Anisotropic two-mode Rabi model with a Stark term: second level of a sector

A doublet (σz = ±1, σ₊ = σ₋† = |↑⟩⟨↓|) couples to untruncated oscillators a and b. In units of a's quantum,
H = a†a + 2b†b + σz + 0.5σz a†a + 0.4(abσ₊ + a†b†σ₋) + 0.6(a†b†σ₊ + abσ₋).
Enclose the second-lowest eigenvalue E among the states that H connects to |0,0,↓⟩ (no quanta in a, none in b).

Bounds are rounded outwards (lower ones down, upper ones up). Gaps and percentage errors come from the printed numbers.

abσ₊ annihilates |0,0,↓⟩, and a†b†σ₊ and a†b†σ₋ alternately generate |0,0,↓⟩, |1,1,↑⟩, |2,2,↓⟩, |3,3,↑⟩, |4,4,↓⟩, …. In this chain d(n) = ⟨n|H|n⟩ and β(n) = ⟨n−1|H|n⟩², counting sites from 0.
|2j,2j,↓⟩: d(2j) = 2j + 2(2j) − 1 − 0.5(2j) = 5j − 1, β(2j) = 0.16(2j)².
|2j+1,2j+1,↑⟩: d(2j+1) = (2j+1) + 2(2j+1) + 1 + 0.5(2j+1) = 7j + 4.5, β(2j+1) = 0.36(2j+1)².
Thus d = −1, 4.5, 4, 11.5, 9, 18.5, 14, 25.5, … and β = 0, 0.36, 0.64, 3.24, 2.56, 9, 5.76, 17.64, ….

For any weight q > 0, a link can lower the energy by at most qψ(n)² + (β/q)ψ(n−1)², by a completed square. So H ≥ diag R, with R(n) = d(n) − q(n) − β(n+1)/q(n+1) and q(0) = 0. For the tail, q(2j) = 1.25(2j) and q(2j+1) = 2.5(2j+1) give
R(2j) = 5j − 1 − 1.25(2j) − 0.144(2j+1) = 2.212j − 1.144,
R(2j+1) = 7j + 4.5 − 2.5(2j+1) − 0.128(2j+2) = 1.744j + 1.744.
Beyond site 5, R(n) ≥ R(6) = 5.492 ≥ x = 3.144, so there the pivots of H − x, eliminated inwards by p(n) = d(n) − x − β(n+1)/p(n+1), are at least q(n). From q(6) = 7.5, rounding down:
p(5): 15.356 − 5.76/7.5 → 14.588
p(4): 5.856 − 9/14.588 → 5.239
p(3): 8.356 − 2.56/5.239 → 7.867
p(2): 0.856 − 3.24/7.867 → 0.444
p(1): 1.356 − 0.64/0.444 → −0.086
p(0): −4.144 + 0.36/0.086 → 0.042
With one negative pivot, Sylvester's law of inertia allows at most one level below x, so E ≥ 3.144.

Cutting the chain after site 5 can only raise each level (Ritz). At x = 3.146, rounding up:
p(5): 15.354 → 15.354
p(4): 5.854 − 9/15.354 → 5.268
p(3): 8.354 − 2.56/5.268 → 7.869
p(2): 0.854 − 3.24/7.869 → 0.443
p(1): 1.354 − 0.64/0.443 → −0.09
p(0): −4.146 + 0.36/0.09 → −0.146
Two are negative, so E < 3.146.

Likewise, with more digits and enough sites to converge, for levels 1 to 3:
level | uncoupled | lower | upper
1 | −1 | −1.0663 | −1.0662
2 | 4 | 3.1444 | 3.1445
3 | 4.5 | 4.9760 | 4.9761
Levels 2 and 3 stay at least 1.83 apart.

Levels 1 to 3 have the mean spacing D ≈ 3.02. Each row is a separate certificate, whose pivots keep more digits than the worked ones.
last site kept | lower (pivots) | upper (chain cut there) | gap/D | time
1 | 1.06 (tail) | 4.57 | 1.2 | 3 ms
2 | 3.12 | 3.44 | 0.11 | 3 ms
3 | 3.143 | 3.163 | 0.0066 | 4 ms
5 | 3.14444 | 3.14456 | 4.0e-5 | 4 ms
6 | 3.1444737 | 3.1444817 | 2.6e-6 | 3 ms
8 | 3.144475387 | 3.144475406 | 6.3e-9 | 3 ms
(tail): set by the least R further out.

The uncertified eigenvector's largest weights are 72.9% on |2,2,↓⟩, 22.4% on |1,1,↑⟩ and 3.8% on |3,3,↑⟩, with ⟨a†a⟩ ≈ 1.81, ⟨b†b⟩ ≈ 1.81 and ⟨σz⟩ ≈ −0.475. Second-order perturbation theory about site 2 gives 4 − 0.64/0.5 − 3.24/7.5 ≈ 2.288, which is too low by 28% of D.